Euler–Rayleigh sums for a finite-range well in three dimensions

(a) A particle in three dimensions has H = p² − λv, with ħ = 1, v = 1 + 2r⁴ for r < 1 and v = 0 beyond. Enclose the coupling λ₁ above which it has a negative level with angular momentum ℓ = 1. Also bound the next such coupling λ₂ with the same symmetry.
(b) As in (a), with v = 1 + 3r⁴ in place of 1 + 2r⁴.

Bounds are rounded outwards (lower ones down, upper ones up). Gaps and percentages come from the rounded numbers as printed.

(a) Writing ψ = rYf(r), with Y a spherical harmonic, makes f a radial function in 5 dimensions, with ∇²f = f″ + 4f′/r and weight r⁴. At zero energy f ∝ 1/r³ outside, so f′(1) = −3f(1). The regular solution of −∇²f = λvf is Σ(−λ)ᵏfₖ, with f₀ = 1, and each rⁿ in vfₖ puts rⁿ⁺²/((n + 2)(n + 5)) into fₖ₊₁. With cₖ = fₖ(1) + fₖ′(1)/3, Σ(−λ)ᵏcₖ is entire of order ½ and equals Π(1 − λ/λⱼ). Newton's identities give sₖ = Σλⱼ⁻ᵏ, and sₖ^(−1/k) < λ₁ < sₖ₋₁/sₖ.

Order 1:
  f₁ = r²/10 + r⁶/27
  c₁ = 1/6 + 1/9 = 5/18
  s₁ = c₁ = 5/18
so λ₁ ≥ 3.6.

Order 2:
  f₂ = r⁴/280 + 4r⁸/1485 + r¹²/2430
  c₂ = 1/120 + 4/405 + 1/486 = 197/9720
  s₂ = c₁s₁ − 2c₂ = 25/324 − 197/4860 = 89/2430
so λ₁ ≥ 5.22 and λ₁ ≤ 7.59.

Order 3:
  f₃ = r⁶/15120 + 409r¹⁰/5405400 + 31r¹⁴/1272348 + r¹⁸/459270
  c₃ = 1/5040 + 409/1247400 + 31/224532 + 1/65610 = 19619/28868400
  s₃ = c₁s₂ − c₂s₁ + 3c₃ = 89/8748 − 197/34992 + 19619/9622800 = 3959/601425
so λ₁ ≥ 5.335 and λ₁ ≤ 5.564.

So 5.335 ≤ λ₁ ≤ 5.564, a gap of 4.3% of λ₁ itself. Numerically (uncertified) λ₁ ≈ 5.3498. On the same scale the lower bounds 3.600, 5.220 and 5.335 miss it by 33%, 2.4% and 0.28%, and the upper bounds 7.590 and 5.564 by 42% and 4.0%.

Removing the first term from s₂, which works best, gives λ₂ ≥ (89/2430 − 1/5.564²)^(−1/2) ≥ 15.2, against about 27.8 (uncertified).

(b) Order 1:
  f₁ = r²/10 + r⁶/18
  c₁ = 1/6 + 1/6 = 1/3
  s₁ = c₁ = 1/3
so λ₁ ≥ 3.

Order 2:
  f₂ = r⁴/280 + 2r⁸/495 + r¹²/1080
  c₂ = 1/120 + 2/135 + 1/216 = 1/36
  s₂ = c₁s₁ − 2c₂ = 1/9 − 1/18 = 1/18
so λ₁ ≥ 4.242 and λ₁ ≤ 6.

Order 3:
  f₃ = r⁶/15120 + 409r¹⁰/3603600 + 31r¹⁴/565488 + r¹⁸/136080
  c₃ = 1/5040 + 409/831600 + 31/99792 + 1/19440 = 179/170100
  s₃ = c₁s₂ − c₂s₁ + 3c₃ = 1/54 − 1/108 + 179/56700 = 176/14175
so λ₁ ≥ 4.3185 and λ₁ ≤ 4.4745.

So 4.3185 ≤ λ₁ ≤ 4.4745, a gap of 3.6% of λ₁ itself. Numerically (uncertified) λ₁ ≈ 4.32720. On the same scale the lower bounds 3.0000, 4.2420 and 4.3185 miss it by 31%, 2.0% and 0.20%, and the upper bounds 6.0000 and 4.4745 by 39% and 3.4%.

Removing the first term from s₂, which works best, gives λ₂ ≥ (1/18 − 1/4.4745²)^(−1/2) ≥ 13.3, against about 24.5 (uncertified).